Weighted cluster bounds for the t–J model on a two-dimensional net with triangles, hexagons and four sites per cell at n = 1/4

Spin-½ electrons move on an infinite two-dimensional lattice with sites A, B, C and D in each cell, and the operators c are projected so that no site is doubly occupied. Each cell's bonds, with the far end's cell offset in brackets, are of four types:
  α: A–C, C–A(1,1)
  β: B–C, C–D
  γ: B–D
  δ: C–C(1,0)
Coordination numbers are 2 for A, B and D, and 6 for C.

  H = Σ_bonds [−t T_ij + J(S_i·S_j − (1/4) n_i n_j)],

with T_ij = Σ_σ (c†_iσ c_jσ + h.c.), n_i = n_i↑ + n_i↓ and S_i the spin at i. Here t = 1 and J = 0.4. There are n = 1/4 electrons per site, or 1 per cell, and e is the ground-state energy per site. How well do clusters of 2 to 10 sites bound e from below?

Bounds are rounded outwards (lower ones down, upper ones up), and levels are rounded down unless marked “about”. Unless stated otherwise, gaps and percentages come from the printed numbers.

Single bonds. Sharing each site's terms equally among its bonds writes H − μ Σ n_i, with μ = −3.4, as a sum of two-site operators h.
  α, 2 per cell (1 = A, 2 = C): h = −T_12 + 0.4 S_1·S_2 − 0.1 n_1 n_2 + 1.7 n_1 + (17/30) n_2. With N = 0 to 2 electrons the lowest levels are 0, 17/15 − (1/30)√1189 ≥ −0.0161 and 28/15.
  β, 2 per cell (1 = B, 2 = C): the same h as α.
  γ, 1 per cell (1 = B, 2 = D): h = −T_12 + 0.4 S_1·S_2 − 0.1 n_1 n_2 + 1.7(n_1 + n_2). The levels are 0, 0.7 and 3.
  δ, 1 per cell (1 = C, 2 = C): h = −T_12 + 0.4 S_1·S_2 − 0.1 n_1 n_2 + (17/30)(n_1 + n_2). The levels are 0, −13/30 and 11/15.
A cell has ⟨Σ n_i⟩ = 1, so e ≥ [2 × (−0.0161) + 2 × (−0.0161) + 0 − 0.4334 − 3.4]/4 ≥ −0.9745.

Upper bounds come from trial states. Uncorrelated sites, filled at random, have energy −3/320. A Fermi sea with one fixed spin direction on each site (a net spin of 0.12 per site) gives e ≤ −0.6164. Separate strips holding 17/18 of the bonds, in matrix-product states of bond dimension 120, give e ≤ −0.6273. A gap is the distance from a lower bound to −0.6273, relative to the energy −3/320 + 0.6273 ≈ 0.6179 gained over the uncorrelated sites.

Anderson's clusters. Averaging a ground state over the lattice's symmetries keeps its energy and gives equivalent terms equal means. The equivalent sites are B ~ D. So if a cluster operator h has the same total coefficient, for each type of term, as one cell of H − μ Σ n_i, then 4e − μ = ⟨h⟩, which is at least the lowest level λ of h over all sectors of particle number and Sᶻ. Each bound has its own best μ, and a cluster's means refer to a mixture of the lowest states of h with the right density. Several clusters (I, II, …) may share h, and then their λ add. In equal sharing, each of them counts once for every symmetric copy that it has per cell. The table gives the lower bound on e when each total is shared equally, and when the shares are optimized. Sites are named by position, so B10 is site B of cell (1,0).
row | sites | shape | bonds | largest sector | equal weights | optimized | gap | seconds
(a) | B00 C00 D00; A00 C00 C10 | triangle; path | 2β 1γ; 1α 1δ | 6 | −0.9596 | −0.8720 | 40% | <0.1
(b) | A00 B00 C00 D00; B00 C00 D00 C10 | triangle, one dangling site; triangle, one dangling site | 1α 2β 1γ; 2β 1γ 1δ | 12 | −0.8826 | −0.8548 | 37% | 0.1
(c) | A00 B00 C00 D00 C10 | triangle, two dangling sites | 1α 2β 1γ 1δ | 30 | −0.8096 | −0.7744 | 24% | <0.1
(d) | A00 B00 C00 D00 C10 A11 | triangle, three dangling sites | 2α 2β 1γ 1δ | 90 | −0.7725 | −0.7480 | 20% | <0.1
(e) | B00 C00 D00 C10 A11 C11 | triangle, three dangling sites | 2α 2β 1γ 1δ | 90 | −0.7859 | −0.7618 | 22% | 0.1
(f) | A00 B00 C00 D00 B10 C10 D10 | two triangles, one dangling site | 1α 4β 2γ 1δ | 210 | −0.7883 | −0.7711 | 23% | 0.2
(g) | C00 A10 B10 C10 D10 C20 A21 | triangle, four dangling sites | 2α 2β 1γ 2δ | 210 | −0.7885 | −0.7421 | 19% | 0.1
(h) | A00 B00 C00 D00 A10 B10 C10 D10 | two triangles, two dangling sites | 2α 4β 2γ 1δ | 560 | −0.7641 | −0.7641 | 22% | 0.1
(i) | C00 C01 A11 B11 C11 D11 C21 A22 | triangle, five dangling sites | 3α 2β 1γ 2δ | 560 | −0.7844 | −0.7141 | 14% | 0.4
(j) | A00 B00 C00 D00 A10 B10 C10 D10 A11 | two triangles, three dangling sites | 3α 4β 2γ 1δ | 1680 | −0.7333 | −0.7310 | 17% | 1
(k) | B00 C00 D00 A10 B10 C10 D10 C20 A21 | two triangles, three dangling sites | 2α 4β 2γ 2δ | 1680 | −0.7704 | −0.7188 | 15% | 1
(l) | B00 C00 D00 B10 C10 D10 A11 C11 A21 C21 | two triangles, 6-ring | 4α 4β 2γ 2δ | 4200 | −0.7450 | −0.7111 | 14% | 2
(m) | B00 C00 D00 A10 B10 C10 D10 C20 A21 C21 | two triangles, four dangling sites | 3α 4β 2γ 2δ | 4200 | −0.7608 | −0.6937 | 11% | 5
With equal weights (f), (g), (i), (k), (l) and (m) each lose to some smaller cluster. Optimized, (i) with 8 sites beats every equal-weight row. At equal size, optimized (g) beats (f), (i) beats (h) and (m) beats (l) despite having fewer bonds.

Number the sites as listed, from 1. Row (a) has bonds β 12 23, γ 13 in I and α 12, δ 23 in II. Its optimized weights, at μ = −2.41, round to
  h on I = −2(T_12 + T_23)/2 − T_13 + 0.8(S_1·S_2 + S_2·S_3)/2 + 0.4 S_1·S_3 − 0.2(n_1 n_2 + n_2 n_3)/2 − 0.1 n_1 n_3 + 4.82(n_1 + n_3)/2 + 1.41 n_2.
  h on II = −2 T_12 − T_23 + 0.8 S_1·S_2 + 0.4 S_2·S_3 − 0.2 n_1 n_2 − 0.1 n_2 n_3 + 2.41 n_1 + 1.07 n_2 − 0.07 n_3.
With 0, 1, 2, … electrons the lowest levels are about 0.000, −0.004, 1.69, 5.63 on I; 0.00, −1.074, −0.80, 2.46 on II. The proved minima give e ≥ [−0.0043 − 1.0741 − 2.41]/4 = −0.8721. A separate certificate, not shown, has less rounded coefficients, and its own minima over all particle numbers give −0.8720.

Row (c) has bonds α 13, β 23 34, γ 24, δ 35. Its optimized weights, at μ = −1.8, round to
  h = −2 T_13 − 2(T_23 + T_34)/2 − T_24 − T_35 + 0.8 S_1·S_3 + 0.8(S_2·S_3 + S_3·S_4)/2 + 0.4 S_2·S_4 + 0.4 S_3·S_5 − 0.2 n_1 n_3 − 0.2(n_2 n_3 + n_3 n_4)/2 − 0.1 n_2 n_4 − 0.1 n_3 n_5 + 1.8 n_1 + 3.6(n_2 + n_4)/2 + 1.63 n_3 + 0.17 n_5.
The levels are about 0.00, −1.297, −1.298, −0.32, 2.01, 5.65. The proved minimum gives e ≥ [−1.2978 − 1.8]/4 ≥ −0.7745. A separate certificate with less rounded coefficients gives −0.7744.

Row (d) has bonds α 13 36, β 23 34, γ 24, δ 35. Its optimized weights, at μ = −1.86, round to
  h = −2(T_13 + T_36)/2 − 2(T_23 + T_34)/2 − T_24 − T_35 + 0.8(S_1·S_3 + S_3·S_6)/2 + 0.8(S_2·S_3 + S_3·S_4)/2 + 0.4 S_2·S_4 + 0.4 S_3·S_5 − 0.2(n_1 n_3 + n_3 n_6)/2 − 0.2(n_2 n_3 + n_3 n_4)/2 − 0.1 n_2 n_4 − 0.1 n_3 n_5 + 1.86(n_1 + n_6)/2 + 3.72(n_2 + n_4)/2 + 1.53 n_3 + 0.33 n_5.
The levels are about 0.00, −1.130, −1.132, −0.33, 0.77, 2.72, 6.04. The proved minimum gives e ≥ [−1.1325 − 1.86]/4 ≥ −0.7482. A separate certificate with less rounded coefficients gives −0.7480.

Row (i) has bonds α 13 35 58, β 45 56, γ 46, δ 25 57. In its certificate, at μ = −1.45, h is the sum over rows of the coefficient times the average of the operators.
operators | equal share | mean at equal shares (uncertified) | optimized coefficient, rounded
T_ij on α bonds, total −2:
  T_13 | 1/3 | 0.65 | −0.59
  T_35 | 1/3 | 0.48 | −1.01
  T_58 | 1/3 | 0.38 | −0.4
S_i·S_j on α bonds, total 0.8:
  S_1·S_3 | 1/3 | −0.01 | 1.04
  S_3·S_5 | 1/3 | −0.11 | 0.44
  S_5·S_8 | 1/3 | −0.02 | −0.68
n_i n_j on α bonds, total −0.2:
  n_1 n_3 | 1/3 | 0.01 | −0.23
  n_3 n_5 | 1/3 | 0.16 | −0.18
  n_5 n_8 | 1/3 | 0.03 | 0.21
n_i on A, total 1.45:
  n_3 | 1/2 | 0.36 | 1.54
  n_8 | 1/2 | 0.10 | −0.09
n_i on C, total 1.45:
  n_1 | 1/4 | 0.31 | 0.2
  n_2, n_7 | 1/2 | 0.11 | −0.08
  n_5 | 1/4 | 0.52 | 1.33
The terms that leave no choice add −2(T_45 + T_56)/2 − T_46 − (T_25 + T_57)/2 + 0.8(S_4·S_5 + S_5·S_6)/2 − 0.2(n_4 n_5 + n_5 n_6)/2 + 0.4 S_4·S_6 − 0.1 n_4 n_6 + 0.4(S_2·S_5 + S_5·S_7)/2 − 0.1(n_2 n_5 + n_5 n_7)/2 + 2.9(n_4 + n_6)/2.
The levels are about 0.00, −1.07, −1.406, −1.405, −1.391, −1.30, −0.69, 0.68, 3.72. The proved minimum gives e ≥ [−1.4064 − 1.45]/4 = −0.7141. Equal weights let ⟨n_5⟩ exceed ⟨n_2⟩ by 0.41, and the optimum brings both to about 0.40.

Reweighting (i) gains 0.0703, or 45% of its gap at equal weights. By the unrounded bounds of separate runs, reweighting only n_i gives 85% of that gain, only n_i n_j gives 34%, only S_i·S_j gives 26% and only T_ij gives 8%. Reweighting all but n_i gives 43%, all but n_i n_j gives over 99%, all but S_i·S_j gives 97% and all but T_ij gives 98%.

The gap 0.0868 of (i) splits among the terms of H by the difference of their uncertified means:
term | coefficient per site | mean in the bound | in the best trial state | part of the gap
T_ij on α bonds | −0.5 | 0.402 | 0.338 | 0.032
T_ij on β bonds | −0.5 | 0.511 | 0.562 | −0.026
T_ij on γ bonds | −0.25 | 0.409 | 0.430 | −0.005
T_ij on δ bonds | −0.25 | 0.520 | 0.217 | 0.076
S_i·S_j on α bonds | 0.2 | −0.017 | −0.008 | 0.002
S_i·S_j on β bonds | 0.2 | −0.026 | −0.011 | 0.003
S_i·S_j on δ bonds | 0.1 | −0.090 | −0.049 | 0.004
Five smaller terms, not listed, make up 0.001.

Result: −0.6937 ≤ e ≤ −0.6273, a gap of 11%. The lower bound comes from row (m), by a separate certificate that is not shown. The best mean-field energy found, −0.6164, is too high by 0.0109 to 0.0773.